Local energies for the spin-1/2 XXZ model on a graph of six sites and seven bonds

The bonds ⟨ij⟩ are 1–2, 1–3, 2–3, 2–4, 3–5, 4–5, 4–6. H = Σ J [Δ SᵢᶻSⱼᶻ − SᵢˣSⱼˣ − SᵢʸSⱼʸ], in the sector whose total Sᶻ is N below its maximum. Enclose the lowest eigenvalue E₀ for
  (a) N = 3; J = 4; Δ = 2
  (b) N = 3; J = 16 on 1–2, 2–4, 4 on 1–3, 3–5 and 8 elsewhere; Δ = 1

Bounds are rounded outwards (lower ones down, upper ones up). Percentages come from the rounded numbers as printed.

(a) No off-diagonal element is positive, so by Perron–Frobenius some ground state is nonnegative and has every symmetry. Up to flipping all spins, the amplitudes (with their weights) are ψ₁ on ↓↓↓↑↑↑ (2), ψ₂ on ↓↓↑↓↑↑ (2), ψ₃ on ↓↓↑↑↓↑ (2), ψ₄ on ↓↓↑↑↑↓ (2), ψ₅ on ↓↑↓↓↑↑ (2), ψ₆ on ↓↑↓↑↓↑ (2), ψ₇ on ↓↑↓↑↑↓ (2), ψ₈ on ↓↑↑↓↓↑ (2), ψ₉ on ↓↑↑↓↑↓ (2), ψ₁₀ on ↓↑↑↑↓↓ (2). The weight w counts the configurations that share an amplitude. H is symmetric for the squared norm Σ wψ², and ⟨H⟩ = Σ wψ(Hψ)/Σ wψ². On the amplitudes, H acts as
  (Hψ)₁ = 6ψ₁ − 2ψ₃ − 2ψ₅
  (Hψ)₂ = −2ψ₂ − 2ψ₃ − 2ψ₄ − 2ψ₅ − 2ψ₁₀
  (Hψ)₃ = −2ψ₁ − 2ψ₂ − 6ψ₃ − 2ψ₆ − 2ψ₈ − 2ψ₉
  (Hψ)₄ = −2ψ₂ − 2ψ₄ − 2ψ₇ − 2ψ₈ − 2ψ₉
  (Hψ)₅ = −2ψ₁ − 2ψ₂ − 10ψ₅ − 2ψ₆ − 2ψ₇ − 2ψ₈ − 2ψ₁₀
  (Hψ)₆ = −2ψ₃ − 2ψ₅ + 2ψ₆ − 2ψ₉
  (Hψ)₇ = −2ψ₄ − 2ψ₅ − 2ψ₇ − 2ψ₈ − 2ψ₁₀
  (Hψ)₈ = −2ψ₃ − 2ψ₄ − 2ψ₅ − 2ψ₇ − 6ψ₈ − 2ψ₁₀
  (Hψ)₉ = −2ψ₃ − 2ψ₄ − 2ψ₆ − 2ψ₉ − 2ψ₁₀
  (Hψ)₁₀ = −2ψ₂ − 2ψ₅ − 2ψ₇ − 2ψ₈ − 2ψ₉ − 6ψ₁₀
The row sums are 2, −10, −16, −10, −22, −4, −10, −16, −10, −16, so E₀ ≥ −22 (Gershgorin).

For any positive ψ, the lowest level is a weighted average of the entry-by-entry ratios Hψ/ψ, as the overlap of ψ with that nonnegative ground state shows. So the least ratio is a lower bound (Barta), while ⟨H⟩ is an upper bound. ψ = (1, 3, 3, 2, 6, 2, 3, 4, 2, 4) gives Hψ = (−12, −36, −42, −28, −94, −18, −38, −60, −26, −60), with ratios of about −12, −12, −14, −14, −15.67, −9, −12.67, −15, −13, −15. The least gives E₀ ≥ −47/3 ≥ −15.6667, and ⟨H⟩ = (−24 − 216 − 252 − 112 − 1128 − 72 − 228 − 480 − 104 − 480)/(2 + 18 + 18 + 8 + 72 + 8 + 18 + 32 + 8 + 32) = −43/3 ≤ −14.3333.

ψ = (3, 7, 8, 5, 19, 4, 8, 12, 5, 12) gives Hψ = (−36, −102, −110, −74, −282, −56, −112, −176, −68, −174), with ratios of about −12, −14.57, −13.75, −14.8, −14.84, −14, −14, −14.67, −13.6, −14.5. The least gives E₀ ≥ −282/19 ≥ −14.8422, and ⟨H⟩ = (−216 − 1428 − 1760 − 740 − 10716 − 448 − 1792 − 4224 − 680 − 4176)/(18 + 98 + 128 + 50 + 722 + 32 + 128 + 288 + 50 + 288) = −770/53 ≤ −14.5283.

Hence −14.8422 ≤ E₀ ≤ −14.5283, a gap of 6.9% of the trial energy's depth below the best unsymmetrized configuration (at −10). Numerically (uncertified) E₀ ≈ −14.5489, so the lower bound has 93% of the slack.

(b) Now
  (Hψ)₁ = 6ψ₁ − 2ψ₃ − 8ψ₅
  (Hψ)₂ = 2ψ₂ − 4ψ₃ − 4ψ₄ − 4ψ₅ − 2ψ₁₀
  (Hψ)₃ = −2ψ₁ − 4ψ₂ − 4ψ₃ − 4ψ₆ − 8ψ₈ − 2ψ₉
  (Hψ)₄ = −4ψ₂ − 2ψ₄ − 4ψ₇ − 2ψ₈ − 8ψ₉
  (Hψ)₅ = −8ψ₁ − 4ψ₂ − 14ψ₅ − 4ψ₆ − 4ψ₇ − 2ψ₈ − 8ψ₁₀
  (Hψ)₆ = −4ψ₃ − 4ψ₅ − 8ψ₉
  (Hψ)₇ = −4ψ₄ − 4ψ₅ − 2ψ₇ − 8ψ₈ − 2ψ₁₀
  (Hψ)₈ = −8ψ₃ − 2ψ₄ − 2ψ₅ − 8ψ₇ − 8ψ₈ − 4ψ₁₀
  (Hψ)₉ = −2ψ₃ − 8ψ₄ − 8ψ₆ − 6ψ₉ − 4ψ₁₀
  (Hψ)₁₀ = −2ψ₂ − 8ψ₅ − 2ψ₇ − 4ψ₈ − 4ψ₉ − 4ψ₁₀
The row sums are −4, −12, −24, −20, −44, −16, −20, −32, −28, −24, so E₀ ≥ −44.

ψ = (2, 2, 3, 2, 6, 3, 3, 4, 3, 4) gives Hψ = (−42, −48, −74, −56, −172, −60, −78, −112, −80, −102), with ratios of about −21, −24, −24.67, −28, −28.67, −20, −26, −28, −26.67, −25.5. The least gives E₀ ≥ −86/3 ≥ −28.6667, and ⟨H⟩ = (−168 − 192 − 444 − 224 − 2064 − 360 − 468 − 896 − 480 − 816)/(8 + 8 + 18 + 8 + 72 + 18 + 18 + 32 + 18 + 32) = −764/29 ≤ −26.3448.

ψ = (5, 5, 7, 6, 17, 6, 8, 11, 8, 11) gives Hψ = (−120, −132, −186, −150, −464, −160, −218, −298, −202, −282), with ratios of about −24, −26.4, −26.57, −25, −27.29, −26.67, −27.25, −27.09, −25.25, −25.64. The least gives E₀ ≥ −464/17 ≥ −27.2942, and ⟨H⟩ = (−1200 − 1320 − 2604 − 1800 − 15776 − 1920 − 3488 − 6556 − 3232 − 6204)/(50 + 50 + 98 + 72 + 578 + 72 + 128 + 242 + 128 + 242) = −2205/83 ≤ −26.5662.

Hence −27.2942 ≤ E₀ ≤ −26.5662, a gap of 5.8% of the trial energy's depth below the best unsymmetrized configuration (at −14). Numerically E₀ ≈ −26.6062, so the lower bound has 95% of the slack.